# Second-order perturbation theory made rigorous with dressed annihilators: 4 electrons in 4 orbitals of ZnCl(NH₃)₂⁺ with its Zn–Cl bond stretched to 2.35 Å

ZnCl(NH₃)₂⁺, trigonal planar at the metal, with its Zn–Cl bond stretched from 2.08 to 2.35 Å. Its heavy atoms lie in the xz plane. We keep 4 electrons in 4 localized RHF/def2-SVP orbitals, and freeze the other 62. Filled in the mean field: 1 = σ(Zn–Cl), 2 = pz(Cl). Empty: 3 = σ*(Zn–Cl), 4 = py(Zn).

H = Σ h_pq E_pq + ½ Σ (pq|rs) (E_pq E_rs − δ_qr E_ps), where E_pq = a†_p↑ a_q↑ + a†_p↓ a_q↓. It is defined by these rounded integrals, in units of 5 millihartree, with h_pq = h_qp and (pq|rs) = (qp|rs) = (rs|pq). Any others are zero.
h11 = −438, h22 = −378, h33 = −238, h44 = −182, h13 = 51
(11|11) = 114, (11|22) = 90, (11|33) = 71, (11|44) = 53, (22|22) = 103, (22|33) = 58, (22|44) = 42, (33|33) = 64, (33|44) = 58, (44|44) = 66
(12|12) = 10, (13|13) = 13, (14|14) = 2, (23|23) = 2, (34|34) = 10
(11|13) = −17, (22|13) = −18, (33|13) = −1, (44|13) = 6
(12|23) = −3, (14|34) = 4

Proved bounds are rounded outwards, and the gaps between them come from the printed numbers. Means, estimates and other approximate numbers below are rounded one at a time, so a list of them can miss its exact total in the last digit, and one that shows as zero may just be small.

The aim is to bound the lowest energy E of 4 electrons from below. The plan, which follows Hastings, is to square operators that annihilate the ground state to first order in the repulsion. Write E12 for E_pq with p = 1 and q = 2, n1 = E11, T12 = E12 + E21, a1 = a_1↑ and |A|² = A†A.

## Normal order about the mean field

The mean-field determinant Φ = |2200⟩ has the energy −1075, which is worked out below. Let i and j run over its filled orbitals and a and b over its empty ones, and count holes and excited electrons by x1 = 2 − n1, x2 = 2 − n2, x3 = n3 and x4 = n4. Then
H = −1075 + F + V + V† + W,
where V = ½ Σ (ia|jb) E_ai E_bj excites two electrons:
V = 6.5 E31² + E41² + E32²
W is the rest of the repulsion, written with operators X_pq (p ≤ q) that give zero on Φ: the de-excitations E_ia, the T_ij and T_ab, and δn_p, which is n_p less its value in Φ. It is Σ (pq|rs) X_pq† X_rs, with a factor ½ on each term in which neither X is a de-excitation. That leaves a one-electron operator F. It is the Fock operator, measured from Φ,
154 x1 + 105 x2 + 5 x3 + 6 x4 + T13
less the self-repulsion that W gives to a single hole or excited electron, which is ½ Σ_k (ik|kj) or ½ Σ_c (ac|cb), summed over the orbitals on its own side:
F = 92 x1 + 48.5 x2 − 32 x3 − 32 x4 + T13

## A trial state

H is small enough to diagonalize numerically, so we use the ground state and its energy to choose a short trial state, allowing up to seven configurations and 26 determinants in all. For an upper bound, mix these configurations, where |2200⟩ means a†_1↑ a†_1↓ a†_2↑ a†_2↓ acting on the vacuum, and so on:
φ1 = |2200⟩
φ2 = |0220⟩
The determinant |2200⟩ has the energy −2·438 − 2·378 + 114 + 103 + 4·90 − 2·10 = −1075. By the Slater–Condon rules, the lower triangle of ⟨φi|H + 1075|φj⟩ is
φ1: 0
φ2: 13, 238
Take ψ = 20 φ1 − φ2. Then ⟨ψ|H + 1075|ψ⟩ = −282 and ⟨ψ|ψ⟩ = 401, so E ≤ −1075 − 282/401 ≤ −1075.70.

For comparison, second-order perturbation theory lowers the energy by Σ (ia|jb)(2 (ia|jb) − (ib|ja))/(ε_a + ε_b − ε_i − ε_j). With the diagonal of the Fock matrix as ε, and one term for each set of orbitals, that is 169/318 + 4/320 + 4/220 ≈ 0.56. It is an estimate, and not a bound in either direction.

## Dropping the rest of the repulsion

W gives zero on Φ, so dropping it costs nothing at first order. But it has to be nonnegative, and the factor ½, or the rounding of the integrals, can spoil that. Here |E14|² has the coefficient 2, T34² has 5 and each of their cross terms 4, whose square is more than the product. Add a little of some |X|², and pay for that out of F, using |E_ia|² ≤ x_i + x_a, δn_p² ≤ 2 x_p, and T_pq² ≤ 2 x_p + 2 x_q for two filled or two empty orbitals. Where W has some to spare, it can give to F instead, because an integer q has q² ≥ ±q. We tune these amounts numerically for the best bound, together with the weights of the squares in the next section.

Since the δn add up to zero, δn4 can be eliminated, and an exact Cholesky factorization of the coefficients then shows that
W + 0.8 δn4² + 4.2|E13|² + 1.3|E14|² − 1.2 δn1² − 0.8 δn2² ≥ 0.
The terms after W are at most 4.3 x1 − 0.8 x2 + 4.2 x3 + 2.9 x4, which comes out of F.

## Dressing the annihilators

To first order the ground state is (1 − ½ Σ t_iajb E_ai E_bj) Φ, for some amplitudes t. To that order it is annihilated by a_a + θ_a and by a_i† + θ_i, where
θ_a = Σ t_iajb a_i E_bj (summed over i, j, b) and θ_i = −Σ t_iajb a_a† E_bj (summed over a, j, b).
Square each of these with a weight w_p, and add its partner w_p |θ_p†|², and the same for spin down. The squares contain w_p x_p, which comes out of F. Their cross terms add up to exactly V + V† if
t_iajb = (ia|jb)/(w_i + w_a + w_j + w_b).
What remains is the anticommutator w_p (θ†θ + θθ†), in which the partner has cancelled the terms with six fermion operators. To bound it, expand θ = Σ c_m m, where each m is a different product of three operators that create holes or excited electrons. Each m†m + mm† is at most 1. If m and m′ have no factor in common, m† anticommutes with m′. If they share one or two factors, their cross terms are at most ½ |c c′| or |c c′| times the number of holes and excited electrons in the spin orbitals that they don't share.

The constants add up to the second-order formula with w_a in place of ε_a and −w_i in place of ε_i, so the weights should be as large as F allows. Its coefficients of x, after paying for W, are (87.7, 49.3, −36.2, −34.9). There are as many holes as excited electrons, so a chemical potential can move any amount from one side to the other. Only the sums w_i + w_a matter, and the tightest limit is about w2 + w3 ≤ 13.1. It can be worth exceeding a limit, but then the leftover one-electron operator goes negative, and that is paid for below. To avoid that, some must also be kept back for the cross terms, and a term b T_pq between two filled or two empty orbitals needs the amounts kept back from them to have a product of about b² or more. We alternate between tuning and adjusting what is kept back for the cross terms, and stop after three adjustments. Tuning the weights numerically, together with the changes to W, gives
w1 = 38, w2 = 6.4, w3 = 6.4, w4 = 7.6
The second-order formula then gives 169/88.8 + 4/91.2 + 4/25.6 ≈ 2.10.
With Σ for the sum over the two spins, and rounding up,
θ1 = −(13/88.8) a3†E31 − (2/91.2) a4†E41
38 Σ (θ1†θ1 + θ1θ1†) ≤ 1.67 + 0.13 x3 + 0.13 x4
θ2 = −(2/25.6) a3†E32
6.4 Σ (θ2†θ2 + θ2θ2†) ≤ 0.08
θ3 = (13/88.8) a1E31 + (2/25.6) a2E32
6.4 Σ (θ3†θ3 + θ3θ3†) ≤ 0.36 + 0.08 x1 + 0.08 x2
θ4 = (2/91.2) a1E41
7.6 Σ (θ4†θ4 + θ4θ4†) ≤ 0.01

Subtracting all this leaves the one-electron operator
49.62 x1 + 42.82 x2 − 42.73 x3 − 42.63 x4 + T13
It is zero in Φ. Filling the lowest eigenvectors of its matrix, with their eigenvalues bounded in exact arithmetic, shows that it is never below −0.29. Hence
E ≥ −1075 − 1.67 − 0.08 − 0.36 − 0.01 − 0.29 = −1077.41

The lower bound is at most 1.71 below the upper bound. Evaluating each nonnegative part in ψ shows where that slack lies.

| part | slack |
| --- | --- |
| the squares of the dressed operators | 1.02 |
| their partners | 0.00 |
| the bounds on the anticommutators | 0.02 |
| the dropped W, and the bounds on the terms added to it | 0.34 |
| the leftover one-electron operator | 0.32 |
| rounding of the total and of the rows above | 0.01 |

We also tried keeping part of |E13|² back from W and dressing it too, but tuning showed that little or nothing is worth keeping, so we stay with the simpler proof. For such a try we roughly estimate each de-excitation's gain, and take up to four, in the order of their orbitals, from those whose estimates are over 8% of the largest.

## Result

So −1077.41 ≤ E ≤ −1075.70 is proved for this Hamiltonian. The window is 1.71 wide (about 8.6 millihartree), against the 0.7 by which the upper bound lies below the mean-field determinant. Diagonalizing in floating point gives E ≈ −1075.73, which isn't part of the proof.

# The same method for two C–H σ bonds and one lone pair of the molecule CH₅NO (SMILES CNO)

The molecule CH₅NO (SMILES CNO). Bond lengths in Å: C–H4, C–H6 1.09. We keep 6 electrons in 5 localized RHF/6-31G orbitals, and freeze the other 20. Filled in the mean field: 1 = σ(C–H4), 2 = σ(C–H6), 3 = sp(N). Empty: 4 = σ*(C–H6), 5 = σ*(C–H4).

H = Σ h_pq E_pq + ½ Σ (pq|rs) (E_pq E_rs − δ_qr E_ps), where E_pq = a†_p↑ a_q↑ + a†_p↓ a_q↓. It is defined by these rounded integrals, in units of 5 millihartree, with h_pq = h_qp and (pq|rs) = (qp|rs) = (rs|pq). Any others are zero.
h11 = −531, h22 = −539, h33 = −461, h44 = −365, h55 = −360, h12 = −27, h13 = 14, h14 = −9, h15 = −50, h23 = −5, h24 = −47, h25 = −7, h35 = 2, h45 = −2
(11|11) = 137, (11|22) = 82, (11|33) = 50, (11|44) = 83, (11|55) = 126, (22|22) = 137, (22|33) = 54, (22|44) = 127, (22|55) = 83, (33|33) = 152, (33|44) = 54, (33|55) = 52, (44|44) = 127, (44|55) = 84, (55|55) = 126
(12|12) = 4, (14|14) = 4, (15|15) = 31, (24|24) = 32, (25|25) = 4, (34|34) = 1, (35|35) = 2, (45|45) = 4
(11|12) = 4, (11|13) = 1, (11|14) = 1, (11|24) = 19, (11|25) = 6, (11|34) = 1, (11|35) = −6, (11|45) = 1, (22|12) = 4, (22|13) = −1, (22|14) = 6, (22|15) = 19, (22|23) = −2, (22|24) = −1, (22|25) = 2, (22|34) = 2, (22|35) = −2, (22|45) = 2, (33|12) = −1, (33|13) = −1, (33|14) = −1, (33|15) = 8, (33|23) = 1, (33|24) = 6, (33|25) = −2, (33|34) = −5, (33|35) = 11, (33|45) = −3, (44|12) = 3, (44|13) = −1, (44|14) = 4, (44|15) = 20, (44|23) = −2, (44|24) = −3, (44|25) = 1, (44|34) = 2, (44|35) = −2, (55|12) = 3, (55|13) = 1, (55|14) = 1, (55|15) = −2, (55|24) = 20, (55|25) = 4, (55|34) = 1, (55|35) = −6
(12|14) = 3, (12|15) = 1, (12|24) = 2, (12|25) = 3, (12|45) = 3, (13|15) = −3, (13|24) = −1, (14|15) = 1, (14|24) = −1, (14|25) = 3, (14|45) = 4, (15|24) = 8, (15|25) = −1, (15|35) = 1, (15|45) = −1, (23|24) = 1, (24|25) = 1, (24|34) = −1, (24|35) = −1, (24|45) = −1, (25|45) = 4, (34|35) = −1

The aim is to bound the lowest energy E of 6 electrons from below.

## Normal order about the mean field

The mean-field determinant Φ = |22200⟩ has the energy −1900, which is worked out below. Let i and j run over its filled orbitals and a and b over its empty ones, and count holes and excited electrons by x1 = 2 − n1, x2 = 2 − n2, x3 = 2 − n3, x4 = n4 and x5 = n5. Then
H = −1900 + F + V + V† + W,
where V = ½ Σ (ia|jb) E_ai E_bj excites two electrons:
V = 2 E41² + E41E51 − E41E42 + 3 E41E52 + 15.5 E51² + 8 E51E42 − E51E52 + E51E53 + 16 E42² + E42E52 − E42E43 − E42E53 + 2 E52² + 0.5 E43² − E43E53 + E53²
W is the rest of the repulsion, written with operators X_pq (p ≤ q) that give zero on Φ: the de-excitations E_ia, the T_ij and T_ab, and δn_p, which is n_p less its value in Φ. That leaves a one-electron operator F. It is the Fock operator, measured from Φ,
134 x1 + 134 x2 + 101 x3 + 126 x4 + 125 x5 − 21 T12 + 12 T13 + T15 − 6 T23 − T24 + 2 T25 − 3 T45
less the self-repulsion that W gives to a single hole or excited electron, which is ½ Σ_k (ik|kj) or ½ Σ_c (ac|cb), summed over the orbitals on its own side:
F = 63.5 x1 + 63.5 x2 + 25 x3 + 60.5 x4 + 60 x5 − 17 T12 + 12 T13 + T15 − 6.5 T23 − T24 + 2 T25 − 3 T45

## A trial state

H is small enough to diagonalize numerically, so we use the ground state and its energy to choose a short trial state, allowing up to seven configurations and 26 determinants in all. For an upper bound, mix these configurations, where |2↑20↓⟩ means a†_1↑ a†_1↓ a†_2↑ a†_3↑ a†_3↓ a†_5↓ acting on the vacuum, and so on:
φ1 = |22200⟩
φ2 = |20220⟩
φ3 = |02202⟩
φ4 = |↑↑2↓↓⟩ − 2|↑↓2↑↓⟩ + |↑↓2↓↑⟩ + |↓↑2↑↓⟩ − 2|↓↑2↓↑⟩ + |↓↓2↑↑⟩
φ5 = |00222⟩
φ6 = |2↑20↓⟩ − |2↓20↑⟩
φ7 = |↑↓220⟩ − |↓↑220⟩
The determinant |22200⟩ has the energy −2·531 − 2·539 − 2·461 + 137 + 137 + 152 + 4·82 + 4·50 + 4·54 − 2·4 = −1900. By the Slater–Condon rules, the lower triangle of ⟨φi|H + 1900|φj⟩ is
φ1: 0
φ2: 32, 340
φ3: 31, 0, 339
φ4: 48, 30, 30, 4374
φ5: 0, 31, 32, 48, 679
φ6: 4, −2, −2, −18, 0, 368
φ7: 2, −36, 0, 30, −2, −8, 698
Take ψ = 100 φ1 − 9 φ2 − 9 φ3 − φ4 + φ5 − φ6 − φ7. Then ⟨ψ|H + 1900|ψ⟩ = −63940 and ⟨ψ|ψ⟩ = 10179, so E ≤ −1900 − 63940/10179 ≤ −1906.28.

For comparison, second-order perturbation theory lowers the energy by Σ (ia|jb)(2 (ia|jb) − (ib|ja))/(ε_a + ε_b − ε_i − ε_j). With the diagonal of the Fock matrix as ε, and one term for each set of orbitals, that is 16/520 + 2/519 + 2/520 + 196/519 + 961/518 + 2/518 + 2/485 + 1024/520 + 2/519 + 2/487 + 4/486 + 16/518 + 1/454 + 2/453 + 4/452 ≈ 4.31.

## Dropping the rest of the repulsion

W gives zero on Φ, so dropping it costs nothing at first order. But it has to be nonnegative, and the factor ½, or the rounding of the integrals, can spoil that. Here |E14|² has the coefficient 4, T45² has 2 and each of their cross terms 4, whose square is more than the product. Add a little of some |X|², and pay for that out of F, using |E_ia|² ≤ x_i + x_a, δn_p² ≤ 2 x_p, and T_pq² ≤ 2 x_p + 2 x_q for two filled or two empty orbitals. Where W has some to spare, it can give to F instead, because an integer q has q² ≥ ±q.

Since the δn add up to zero, δn5 can be eliminated, and an exact Cholesky factorization of the coefficients then shows that
W + 4.5 δn4² + 2.6 δn5² + 0.6 T12² + 0.7 T13² + 5.2|E14|² + 0.4 T23² + 5.4|E25|² + 0.7|E34|² + 3.8|E35|² + 1.3 T45² − 6.8 δn1² − 7.3 δn2² ≥ 0.
The terms after W are at most x1 + 0.1 x2 + 6.7 x3 + 17.5 x4 + 17 x5, which comes out of F.

## Dressing the annihilators

The constants add up to the second-order formula with w_a in place of ε_a and −w_i in place of ε_i, so the weights should be as large as F allows. Its coefficients of x, after paying for W, are (62.5, 63.4, 18.3, 43, 43). Only the sums w_i + w_a matter, and the tightest limit is about w3 + w4 ≤ 61.3. It can be worth exceeding a limit, but then the leftover one-electron operator goes negative, and that is paid for below. Tuning the weights numerically, together with the changes to W, gives
w1 = 67, w2 = 67, w3 = 6.5, w4 = 6.5, w5 = 7
The second-order formula then gives 16/147 + 2/147.5 + 2/147 + 196/147.5 + 961/148 + 2/148 + 2/87.5 + 1024/147 + 2/147.5 + 2/86.5 + 4/87 + 16/148 + 1/26 + 2/26.5 + 4/27 ≈ 15.41.
With Σ for the sum over the two spins, and rounding up,
θ1 = −(4/147) a4†E41 − (1/147.5) a4†E51 + (1/147) a4†E42 − (3/147.5) a4†E52 − (1/147.5) a5†E41 − (31/148) a5†E51 − (8/147.5) a5†E42 + (1/148) a5†E52 − (1/87.5) a5†E53
67 Σ (θ1†θ1 + θ1θ1†) ≤ 6.63 + 1.19 x1 + 1.27 x2 + 0.22 x3 + 1.82 x4 + 1.74 x5
θ2 = (1/147) a4†E41 − (8/147.5) a4†E51 − (32/147) a4†E42 − (1/147.5) a4†E52 + (1/86.5) a4†E43 + (1/87) a4†E53 − (3/147.5) a5†E41 + (1/148) a5†E51 − (1/147.5) a5†E42 − (4/148) a5†E52
67 Σ (θ2†θ2 + θ2θ2†) ≤ 7.13 + 1.43 x1 + 1.43 x2 + 0.56 x3 + 2.02 x4 + 2.16 x5
θ3 = (1/86.5) a4†E42 − (1/26) a4†E43 + (1/26.5) a4†E53 − (1/87.5) a5†E51 + (1/87) a5†E42 + (1/26.5) a5†E43 − (2/27) a5†E53
6.5 Σ (θ3†θ3 + θ3θ3†) ≤ 0.14 + 0.01 x1 + 0.03 x2 + 0.03 x3 + 0.11 x4 + 0.11 x5
θ4 = (4/147) a1E41 + (1/147.5) a1E51 − (1/147) a1E42 + (3/147.5) a1E52 − (1/147) a2E41 + (8/147.5) a2E51 + (32/147) a2E42 + (1/147.5) a2E52 − (1/86.5) a2E43 − (1/87) a2E53 − (1/86.5) a3E42 + (1/26) a3E43 − (1/26.5) a3E53
6.5 Σ (θ4†θ4 + θ4θ4†) ≤ 0.74 + 0.22 x1 + 0.31 x2 + 0.18 x3 + 0.15 x4 + 0.18 x5
θ5 = (1/147.5) a1E41 + (31/148) a1E51 + (8/147.5) a1E42 − (1/148) a1E52 + (1/87.5) a1E53 + (3/147.5) a2E41 − (1/148) a2E51 + (1/147.5) a2E42 + (4/148) a2E52 + (1/87.5) a3E51 − (1/87) a3E42 − (1/26.5) a3E43 + (2/27) a3E53
7 Σ (θ5†θ5 + θ5θ5†) ≤ 0.8 + 0.37 x1 + 0.25 x2 + 0.24 x3 + 0.18 x4 + 0.15 x5

Subtracting all this leaves the one-electron operator
−7.72 x1 − 6.89 x2 + 10.57 x3 + 32.22 x4 + 31.66 x5 − 17 T12 + 12 T13 + T15 − 6.5 T23 − T24 + 2 T25 − 3 T45
It is zero in Φ. Filling the lowest eigenvectors of its matrix, with their eigenvalues bounded in exact arithmetic, shows that it is never below −0.48. Hence
E ≥ −1900 − 6.63 − 7.13 − 0.14 − 0.74 − 0.8 − 0.48 = −1915.92

The lower bound is at most 9.64 below the upper bound.

| part | slack |
| --- | --- |
| the squares of the dressed operators | 5.62 |
| their partners | 0.13 |
| the bounds on the anticommutators | 0.31 |
| the dropped W, and the bounds on the terms added to it | 2.37 |
| the leftover one-electron operator | 1.21 |

We also tried keeping parts of |E15|² and |E24|² back from W and dressing them too, but that didn't raise the bound, so we stay with the simpler proof.

## Result

So −1915.92 ≤ E ≤ −1906.28 is proved for this Hamiltonian. The window is 9.64 wide (about 48 millihartree), against the 6.28 by which the upper bound lies below the mean-field determinant. Diagonalizing in floating point gives E ≈ −1906.48, which isn't part of the proof.

# The same method for one C–C σ and one π bond of phenylacetylene

Phenylacetylene (C₈H₆, SMILES C#Cc1ccccc1, with its heavy atoms numbered from the left). Bond lengths in Å: C1–C2 1.20. We keep 4 electrons in 4 localized RHF/6-31G orbitals, and freeze the other 50. Filled in the mean field: 1 = σ(C1–C2), 2 = π(C1–C2). Empty: 3 = π*(C1–C2), 4 = σ*(C1–C2).

H = Σ h_pq E_pq + ½ Σ (pq|rs) (E_pq E_rs − δ_qr E_ps), where E_pq = a†_p↑ a_q↑ + a†_p↓ a_q↓. It is defined by these rounded integrals, in millihartree, with h_pq = h_qp and (pq|rs) = (qp|rs) = (rs|pq). Any others are zero.
h11 = −2766, h22 = −1856, h33 = −1505, h44 = −1085, h14 = −3, h23 = 11
(11|11) = 763, (11|22) = 534, (11|33) = 535, (11|44) = 729, (22|22) = 468, (22|33) = 477, (22|44) = 535, (33|33) = 512, (33|44) = 560, (44|44) = 750
(12|12) = 78, (13|13) = 31, (14|14) = 139, (23|23) = 134, (24|24) = 32, (34|34) = 50
(11|23) = −6, (22|14) = 2, (22|23) = −1, (33|14) = −8, (33|23) = −12, (44|14) = −2, (44|23) = −7
(12|13) = −2, (12|24) = 1, (12|34) = 57, (13|24) = 30, (13|34) = −3, (14|23) = 104, (24|34) = −1

The aim is to bound the lowest energy E of 4 electrons from below.

## Normal order about the mean field

The mean-field determinant Φ = |2200⟩ has the energy −6033, which is worked out below. Let i and j run over its filled orbitals and a and b over its empty ones, and count holes and excited electrons by x1 = 2 − n1, x2 = 2 − n2, x3 = n3 and x4 = n4. Then
H = −6033 + F + V + V† + W,
where V = ½ Σ (ia|jb) E_ai E_bj excites two electrons:
V = 15.5 E31² + 30 E31E42 + 69.5 E41² + 104 E41E32 + 67 E32² + 16 E42²
W is the rest of the repulsion, written with operators X_pq (p ≤ q) that give zero on Φ: the de-excitations E_ia, the T_ij and T_ab, and δn_p, which is n_p less its value in Φ. That leaves a one-electron operator F. It is the Fock operator, measured from Φ,
1013 x1 + 398 x2 + 354 x3 + 1272 x4
less the self-repulsion that W gives to a single hole or excited electron, which is ½ Σ_k (ik|kj) or ½ Σ_c (ac|cb), summed over the orbitals on its own side:
F = 592.5 x1 + 125 x2 + 73 x3 + 872 x4

## A trial state

H is small enough to diagonalize numerically, so we use the ground state and its energy to choose a short trial state, allowing up to seven configurations and 26 determinants in all. For an upper bound, mix these configurations, where |2200⟩ means a†_1↑ a†_1↓ a†_2↑ a†_2↓ acting on the vacuum, and so on:
φ1 = |2200⟩
φ2 = |2020⟩
φ3 = |↑↑↓↓⟩ − 2|↑↓↑↓⟩ + |↑↓↓↑⟩ + |↓↑↑↓⟩ − 2|↓↑↓↑⟩ + |↓↓↑↑⟩
φ4 = |0202⟩
φ5 = |0022⟩
φ6 = |2002⟩
The determinant |2200⟩ has the energy −2·2766 − 2·1856 + 763 + 468 + 4·534 − 2·78 = −6033. By the Slater–Condon rules, the lower triangle of ⟨φi|H + 6033|φj⟩ is
φ1: 0
φ2: 134, 844
φ3: 624, 282, 27942
φ4: 139, 0, 282, 3445
φ5: 0, 139, 624, 134, 4255
φ6: 32, 50, −342, 78, 31, 2482
Take ψ = 100 φ1 − 15 φ2 − 2 φ3 − 4 φ4 + φ5 − φ6. Then ⟨ψ|H + 6033|ψ⟩ = −391287 and ⟨ψ|ψ⟩ = 10291, so E ≤ −6033 − 391287/10291 ≤ −6071.0.

For comparison, second-order perturbation theory lowers the energy by Σ (ia|jb)(2 (ia|jb) − (ib|ja))/(ε_a + ε_b − ε_i − ε_j). With the diagonal of the Fock matrix as ε, and one term for each set of orbitals, that is 961/2734 + 34384/3037 + 19321/4570 + 17956/1504 + 1024/3340 ≈ 28.1.

## Dropping the rest of the repulsion

W gives zero on Φ, so dropping it costs nothing at first order. But it has to be nonnegative, and the factor ½, or the rounding of the integrals, can spoil that. Here W is nonnegative already, but we can still trade terms between it and F. We may add a little of some |X|², and pay for that out of F, using |E_ia|² ≤ x_i + x_a, δn_p² ≤ 2 x_p, and T_pq² ≤ 2 x_p + 2 x_q for two filled or two empty orbitals. Where W has some to spare, it can give to F instead, because an integer q has q² ≥ ±q.

Since the δn add up to zero, δn4 can be eliminated, and an exact Cholesky factorization of the coefficients then shows that
W + δn1² + 7 δn4² − δn2² − 6 δn3² ≥ 0.
The terms after W are at most 2 x1 − x2 − 6 x3 + 14 x4, which comes out of F.

## Dressing the annihilators

The constants add up to the second-order formula with w_a in place of ε_a and −w_i in place of ε_i, so the weights should be as large as F allows. Its coefficients of x, after paying for W, are (590.5, 126, 79, 858). Only the sums w_i + w_a matter, and the tightest limit is about w2 + w3 ≤ 205. It can be worth exceeding a limit, but then the leftover one-electron operator goes negative, and that is paid for below. Tuning the weights numerically, together with the changes to W, gives
w1 = 551, w2 = 83, w3 = 83, w4 = 866
The second-order formula then gives 961/1268 + 34384/1583 + 19321/2834 + 17956/332 + 1024/1898 ≈ 83.9.
With Σ for the sum over the two spins, and rounding up,
θ1 = −(31/1268) a3†E31 − (30/1583) a3†E42 − (139/2834) a4†E41 − (104/1583) a4†E32
551 Σ (θ1†θ1 + θ1θ1†) ≤ 10.9 + 2.7 x1 + 4.9 x2 + 5.7 x3 + 4.5 x4
θ2 = −(104/1583) a3†E41 − (134/332) a3†E32 − (30/1583) a4†E31 − (32/1898) a4†E42
83 Σ (θ2†θ2 + θ2θ2†) ≤ 28.3 + 2.7 x1 + 2.3 x2 + 3.1 x3 + 3.3 x4
θ3 = (31/1268) a1E31 + (30/1583) a1E42 + (104/1583) a2E41 + (134/332) a2E32
83 Σ (θ3†θ3 + θ3θ3†) ≤ 28.3 + 3.6 x1 + 3.4 x2 + 2.4 x3 + 2.7 x4
θ4 = (139/2834) a1E41 + (104/1583) a1E32 + (30/1583) a2E31 + (32/1898) a2E42
866 Σ (θ4†θ4 + θ4θ4†) ≤ 16.6 + 6.4 x1 + 8.3 x2 + 7.2 x3 + 3.8 x4

Subtracting all this leaves the one-electron operator
24.1 x1 + 24.1 x2 − 22.4 x3 − 22.3 x4
It is zero in Φ. Filling the lowest eigenvectors of its matrix, with their eigenvalues bounded in exact arithmetic, shows that it is never below 0. Hence
E ≥ −6033 − 10.9 − 28.3 − 28.3 − 16.6 = −6117.1

The lower bound is at most 46.1 below the upper bound.

| part | slack |
| --- | --- |
| the squares of the dressed operators | 26.1 |
| their partners | 1.5 |
| the bounds on the anticommutators | 2.7 |
| the dropped W, and the bounds on the terms added to it | 15.8 |
| the leftover one-electron operator | 0.1 |
| rounding of the total and of the rows above | −0.1 |

## Dressing the de-excitations too

The squares would vanish on the ground state, to first order, if their amplitudes were right. But moving the pair from 2 to 3 has t ≈ 0.40, against 0.15 in ψ, because its denominator is too small. The dropped W contains (ia|ia) |E_ia|², which repels the state in which both electrons have moved from i to a. So keep a part k |E_ia|² back from W, and dress it as well. Between the occupations (2, 0) and (0, 2) of i and a, |E_ia|² + t (E_ai² + E_ia²) + 2t² is at least the square 2 (t, 1)ᵀ(t, 1), and elsewhere it is nonnegative. That adds 2k to the denominator D = 2 w_i + 2 w_a of this one amplitude. If all of K = (ia|ia) could be kept, the gain would be K²/D − K²/(D + 2K).

| i → a | K | D | estimated gain |
| --- | --- | --- | --- |
| 1 → 3 | 31 | 1268 | 0.0 |
| 1 → 4 | 139 | 2834 | 0.6 |
| 2 → 3 | 134 | 332 | 24.2 |
| 2 → 4 | 32 | 1898 | 0.0 |

But the more is kept, the more it costs to keep the rest of W nonnegative. In this step we consider only the de-excitations whose estimated gains are over 8% of the largest, and at most the first four of those. Try it for 2 → 3. Tuning everything again gives k = 68 for 2 → 3.

Since the δn add up to zero, δn4 can be eliminated, and an exact Cholesky factorization of the coefficients then shows that
W − 68|E23|² + 43|E14|² − 2 δn3² ≥ 0.
Apart from those kept back, the terms after W are at most 43 x1 − 2 x3 + 43 x4, which comes out of F.

The weights from the same tuning are
w1 = 509, w2 = 82, w3 = 82, w4 = 839
for which the second-order formula gives 961/1182 + 34384/1512 + 19321/2696 + 17956/464 + 1024/1842 ≈ 70.0.
With the new denominators in the θ,
509 Σ (θ1†θ1 + θ1θ1†) ≤ 11.1 + 2.8 x1 + 5 x2 + 5.9 x3 + 4.7 x4
82 Σ (θ2†θ2 + θ2θ2†) ≤ 15 + 2.1 x1 + 1.8 x2 + 2.4 x3 + 2.6 x4
82 Σ (θ3†θ3 + θ3θ3†) ≤ 15.1 + 2.8 x1 + 2.6 x2 + 1.8 x3 + 2.2 x4
839 Σ (θ4†θ4 + θ4θ4†) ≤ 17.6 + 6.7 x1 + 8.7 x2 + 7.7 x3 + 4 x4
68 (|E23|² + (134/464)(E32² + E23²)) ≥ −11.4

Subtracting all this leaves the one-electron operator
26.1 x1 + 24.9 x2 − 24.8 x3 − 23.5 x4
It is zero in Φ. Filling the lowest eigenvectors of its matrix, with their eigenvalues bounded in exact arithmetic, shows that it is never below 0. Hence
E ≥ −6033 − 11.1 − 15 − 15.1 − 17.6 − 11.4 = −6103.2

The lower bound is at most 32.2 below the upper bound.

| part | slack |
| --- | --- |
| the squares of the dressed operators | 12.3 |
| their partners | 0.8 |
| the bounds on the anticommutators | 2.5 |
| the dressed E23 | 3.4 |
| the dropped W, and the bounds on the terms added to it | 13.1 |
| the leftover one-electron operator | 0.0 |
| rounding of the total and of the rows above | 0.1 |

## Result

So −6103.2 ≤ E ≤ −6071.0 is proved for this Hamiltonian. The window is 32.2 millihartree wide, against the 38 by which the upper bound lies below the mean-field determinant. Diagonalizing in floating point gives E ≈ −6071.4, which isn't part of the proof.